Bose–Hubbard model on the breathing pyrochlore lattice at filling 1

Each site of the infinite breathing pyrochlore lattice (up and down tetrahedra share corners) holds any number of bosons, n = b†b. A site has 3 up bonds and 3 down bonds.
H = −Σ_up K_ij − 2 Σ_down K_ij + Σ u_i, with K_ij = b_i†b_j + h.c. and u = 10n(n − 1).
Bound e, the lowest energy per site at mean density ⟨n⟩ = 1.

Bounds and percentage ranges are rounded outwards (lower ends down, upper ends up). Gaps and other percentages come from the printed numbers.

Anderson's bound writes H as a sum of overlapping cluster Hamiltonians h, each at least its lowest level. Single bonds need no chemical potential here. Each h conserves N = Σ n, so small N can be diagonalized (levels at or near the minimum are rounded down, to certified floors). For the tail of large N, h is bounded by a sum of one-site floors, since ±K_ij ≤ n_i + n_j.
An up bond has h = −K₁₂ + (1/9)(u₁ + u₂). On |1, 1⟩, |2, 0⟩ (symmetrized) it is [0, −2; −2, 20/9]. For N = 0…2 the lowest levels are 0, −1, −1.1769. For whole n the floor is (10/9)n² − (19/9)n ≥ n − 2 on each end, so h ≥ N − 4, which is at least −1 from N = 3 on.
A down bond has 2 times the h of an up bond.
So e ≥ 3/2 × (−1.1769) + 3/2 × (−2.3538) ≥ −5.297.

For the star of bonds around a site, let h be 0.58u − 2.86n at the centre, plus the mean of 0.13u − 0.15n − 1.5K over its 3 up neighbours, plus the mean of 0.29u − 0.81n − 3K over its 3 down neighbours. For N = 0…10 the lowest levels are 0, −3.885, −5.232, −6.154, −6.778, −7.18, −7.396, −7.4212, −7.227, −6.818, −6.208, and none is below −5.403 from there to N = 15. For whole n the floor is 5.8n² − 13.16n ≥ 2n − 9.36 on the centre, (13/30)n² − (59/60)n ≥ 2n − 5.05 on each of 3 tips and (29/30)n² − (671/300)n ≥ 2n − 691/150 on each of 3 tips, so h ≥ 2N − 38.33, which is at least −6.33 from N = 16 on. The stars add up to H with u replaced by u − 3.82n, so e ≥ 3.82 − 7.4212 ≥ −3.602.

Trial states bound e from above. The best Gutzwiller product of one-site states that was found has probabilities P(0), P(1), … ≈ 0.184, 0.641, 0.166, 0.009, <0.001, … with |⟨b⟩| = 0.87. From its unrounded amplitudes, on-site energy 3.879 and hopping −6.877 give e ≤ −2.998. Products of clusters of 2 sites, holding 1/3 of the down bonds, give −3.042. Those of 3 sites, holding 1/6 of the up bonds and 1/2 of the down bonds, give −3.083. Those of 4 sites, holding all the down bonds, give −3.196.

In the table, a cluster's bonds first have equal weights within a class, each with its share of its ends. Then each u, n and bond gets its own weight. The chemical potential is optimized for every entry. Sectors up to the listed N are certified one by one, on symmetric states, which hold the lowest level by Perron–Frobenius. A star's rim is the bonds among its tips. A 4-clique is four mutually bonded sites. Gaps from the reweighted bounds to −3.196 are relative to T = 6.91, the size of the hopping energy in the cluster product.
clusters | sites | N ≤ | states in the largest sector | e ≥ (equal) | e ≥ (reweighted) | gap | seconds
bonds | 2, 2 | 24 | 13 | −5.296 | −5.296 | 30% | 0.1
triangles | 3, 3 | 6 | 7 | −4.452 | −4.452 | 18% | 0.06
4-cliques | 4, 4 | 8 | 15 | −4.057 | −4.057 | 12% | 0.07
stars | 7 | 15 | 3517 | −3.624 | −3.601 | 5.9% | 1
stars with their rims | 7 | 15 | 3517 | −3.722 | −3.593 | 5.7% | 2

Once averaged over the lattice's symmetries, a state has the same ⟨n⟩, ⟨u⟩ and ⟨K⟩ throughout each class, and reweighting exploits that. The optimum of the equally weighted stars with their rims has these uncertified averages:
part | averages | its best share of the class's u or K
α: 1 site of degree 6 | ⟨n⟩ = 0.99, ⟨u⟩ = 3.46 | 0.51
β: 3 sites of degree 3 | ⟨n⟩ = 1.00, ⟨u⟩ = 3.15 | 0.13
γ: 3 sites of degree 3 | ⟨n⟩ = 1.01, ⟨u⟩ = 3.41 | 0.36
3 up bonds α–β | ⟨K⟩ = 1.44 | 1.00
3 down bonds α–γ | ⟨K⟩ = 1.58 | 0.84
3 up bonds β–β | ⟨K⟩ = 1.60 | <0.01
3 down bonds γ–γ | ⟨K⟩ = 1.63 | 0.16
After reweighting, ⟨u⟩ = 3.50 on sites, ⟨K⟩ = 1.55 to 1.61 on up bonds and ⟨K⟩ = 1.59 on down bonds. Leaving the weights of n, of u or of the bonds unoptimized gives −3.638, −3.700 or −3.717. With all weights free, also making equivalent sites agree on every P(n) up to n = 4 adds nothing visible. At the reweighted optimum (−3.593) the 7-site cluster has N = 7, and P(n) ≈ 0.168, 0.670, 0.156, 0.006, <0.001, … on a site of degree 6, against 0.178, 0.653, 0.161, 0.008, <0.001, … in the cluster product. Thus −3.593 ≤ e ≤ −3.196, and the Gutzwiller bound is too high by 2.8% to 8.7% of T.

With the hopping scaled by s, using reweighted stars with their rims:
s | e ≥ | Gutzwiller e ≤ | its largest |⟨b⟩|
1/4 | −0.125 | 0.000 | 0
1/2 | −0.701 | −0.212 | 0.59
3/4 | −1.939 | −1.395 | 0.80
5/4 | −5.441 | −4.794 | 0.91
3/2 | −7.394 | −6.700 | 0.93
2 | −11.475 | −10.704 | 0.95
As e is concave in s, the true hopping energy at s = 1 is at least (−11.475 + 3.196)/1 = −8.279 and at most (−3.196 + 1.939)/0.25 = −5.028.